Building the Kantorovich potential of five dipoles on 9 sites of a kagome lattice

A finite lattice model has five dipoles, at most one per site. Along two unit vectors at 60°, the sites are A (2,0), B (3,0), C (4,0), D (2,1), E (1,2), F (2,2), G (3,2), H (0,3), J (2,3):

   A B C
    D
   E F G
  H   J

The dipolar pair energy 400/r³ is rounded to w = 400, 77, 50, 22, 15, 9 at squared distances r² = 1, 3, 4, 7, 9, 13. The mean occupations are ρ = A 0.2, B 0.2, C 0.2, D 0.4, E 0.8, F 0.8, G 0.8, H 0.8, J 0.8. A plan is a mixture of configurations (lists of occupied sites) with these means, and V is the least mean repulsion of any plan. No quantum state with these occupations has less.

The pair energies are
    B   C   D   E   F   G   H   J
A 400  50 400  77  50  22  22  15
B     400 400  50  77  50  15  22
C          77  22  50  77   9  22
D             400 400  77  50  50
E                 400  50 400  77
F                     400  77 400
G                          22 400
H                              50

Given any potential u on the sites, call a configuration's repulsion minus its sum of u its net energy. If c is the lowest of the 126 net energies, averaging gives V ≥ c + Σ u_i ρ_i. Start from the Fermi–Amaldi potential, 4/5 of Σ_{j≠i} w_ij ρ_j, rounded: u = A 319, B 393, C 212, D 766, E 745, F 974, G 607, H 375, J 619. The lowest is CDFHJ, with c = 1185 − 212 − 766 − 974 − 375 − 619 = −1761, so V ≥ −1761 + 3147.2 = 1386.2.

If every lowest configuration has at most k dipoles in a set S, but ρ(S) > k, raising u on S by δ gains δ(ρ(S) − k), until a fuller configuration ties. Each step scans many sets for an S with a large gain. It lists the configurations that are lowest, then one that ties with them soonest and its present net energy. A site written twice counts double, and is raised by 2δ.
1. S = EFGHJ has ρ = 4 but gets 3 from CDFHJ. BEGHJ has 4 there, at 1136 − 393 − 745 − 607 − 375 − 619 = −1603, so δ = 158. Now u = (319, 393, 212, 766, 903, 1132, 765, 533, 777), c = −2235, V ≥ 1544.2.
2. S = FGJ has ρ = 2.4 but gets 2 from BEGHJ, CDFHJ. BFGHJ has 3 there, at 1513 − 393 − 1132 − 765 − 533 − 777 = −2087, so δ = 148. Now u = (319, 393, 212, 766, 903, 1280, 913, 533, 925), c = −2531, V ≥ 1603.4.
3. S = CEFGHJ has ρ = 4.2 but gets 4 from BEGHJ, BFGHJ, CDFHJ. CEGHJ has 5 there, at 1129 − 212 − 903 − 913 − 533 − 925 = −2357, so δ = 174. Now u = (319, 393, 386, 766, 1077, 1454, 1087, 707, 1099), c = −3227, V ≥ 1638.2.
4. S = ADE has ρ = 1.4 but gets at most 1 from BEGHJ, BFGHJ, CDFHJ, CEGHJ. ACEFJ has 2 there, at 1163 − 319 − 386 − 1077 − 1454 − 1099 = −3172, so δ = 55. Now u = (374, 393, 386, 821, 1132, 1454, 1087, 707, 1099), c = −3282, V ≥ 1660.2.
5. S = FG has ρ = 1.6 but gets 1 from ACEFJ, BEGHJ, CDFHJ, CEGHJ. AFGHJ has 2 there, at 1458 − 374 − 1454 − 1087 − 707 − 1099 = −3263, so δ = 19. Now u = (374, 393, 386, 821, 1132, 1473, 1106, 707, 1099), c = −3301, V ≥ 1671.6.
6. S = ABDEFH has ρ = 3.2 but gets at most 3 from ACEFJ, AFGHJ, BEGHJ, CDFHJ, CEGHJ. AEFGH has 4 there, at 1520 − 374 − 1132 − 1473 − 1106 − 707 = −3272, so δ = 29. Now u = (403, 422, 386, 850, 1161, 1502, 1106, 736, 1099), c = −3388, V ≥ 1677.4.
7. S = DEFGJ has ρ = 3.6 but gets 3 from ACEFJ, AEFGH, AFGHJ, BEGHJ, CDFHJ. AEFGJ has 4 there, at 1891 − 403 − 1161 − 1502 − 1106 − 1099 = −3380, so δ = 8. Now u = (403, 422, 386, 858, 1169, 1510, 1114, 736, 1107), c = −3412, V ≥ 1682.2.
8. S = EFHJ has ρ = 3.2 but gets 3 from ACEFJ, AEFGH, AEFGJ, AFGHJ, BEGHJ, CDFHJ. CEFHJ has 4 there, at 1507 − 386 − 1169 − 1510 − 736 − 1107 = −3401, so δ = 11. Now u = (403, 422, 386, 858, 1180, 1521, 1114, 747, 1118), c = −3445, V ≥ 1684.4.
9. S = DEFGHJ has ρ = 4.4 but gets at most 4 from ACEFJ, AEFGH, AEFGJ, AFGHJ, BEGHJ, CDFHJ, CEFHJ. DEGHJ has 5 there, at 1576 − 858 − 1180 − 1114 − 747 − 1118 = −3441, so δ = 4. Now u = (403, 422, 386, 862, 1184, 1525, 1118, 751, 1122), c = −3461, V ≥ 1686.
10. S = BDEF has ρ = 2.2 but gets at most 2 from AEFGH, AEFGJ, AFGHJ, BEGHJ, CDFHJ, CEFHJ, DEGHJ. BEFGH has 3 there, at 1541 − 422 − 1184 − 1525 − 1118 − 751 = −3459, so δ = 2. Now u = (403, 424, 386, 864, 1186, 1527, 1118, 751, 1122), c = −3465, V ≥ 1686.4.
11. S = FGHJ has ρ = 3.2 but gets 3 from AEFGH, AEFGJ, BEFGH, BEGHJ, CDFHJ, CEFHJ, DEGHJ. AFGHJ has 4 there, at 1458 − 403 − 1527 − 1118 − 751 − 1122 = −3463, so δ = 2. Now u = (403, 424, 386, 864, 1186, 1529, 1120, 753, 1124), c = −3471, V ≥ 1686.8.
12. S = DEFFGHJ has ρ = 5.2 but gets at most 5 from AEFGH, AEFGJ, AFGHJ, BEFGH, BEGHJ, CDFHJ, CEFHJ, DEGHJ. DFGHJ has 6 there, at 1926 − 864 − 1529 − 1120 − 753 − 1124 = −3464, so δ = 7. Now u = (403, 424, 386, 871, 1193, 1543, 1127, 760, 1131), c = −3506, V ≥ 1688.2.

The lowest configurations can now be mixed into ρ, and such a plan attains the bound:
probability | configuration | repulsion | sum of u
0.2 | AEFGJ | 77 + 50 + 22 + 15 + 400 + 50 + 77 + 400 + 400 + 400 = 1891 | 5397
0.2 | BEFGH | 50 + 77 + 50 + 15 + 400 + 50 + 400 + 400 + 77 + 22 = 1541 | 5047
0.2 | CEFHJ | 22 + 50 + 9 + 22 + 400 + 400 + 77 + 77 + 400 + 50 = 1507 | 5013
0.2 | DEGHJ | 400 + 77 + 50 + 50 + 50 + 400 + 77 + 22 + 400 + 50 = 1576 | 5082
0.2 | DFGHJ | 400 + 77 + 50 + 50 + 400 + 77 + 400 + 22 + 400 + 50 = 1926 | 5432
Hence V = 0.2·1891 + 0.2·1541 + 0.2·1507 + 0.2·1576 + 0.2·1926 = 1688.2, which is 278.04 below the mean field, Σ_{i<j} w_ij ρ_i ρ_j = 1966.24. Relative to that 278.04, the gap was 109% initially, 18% after step 3, 3.9% after step 6, 0.79% after step 9 and 0.50% after step 11.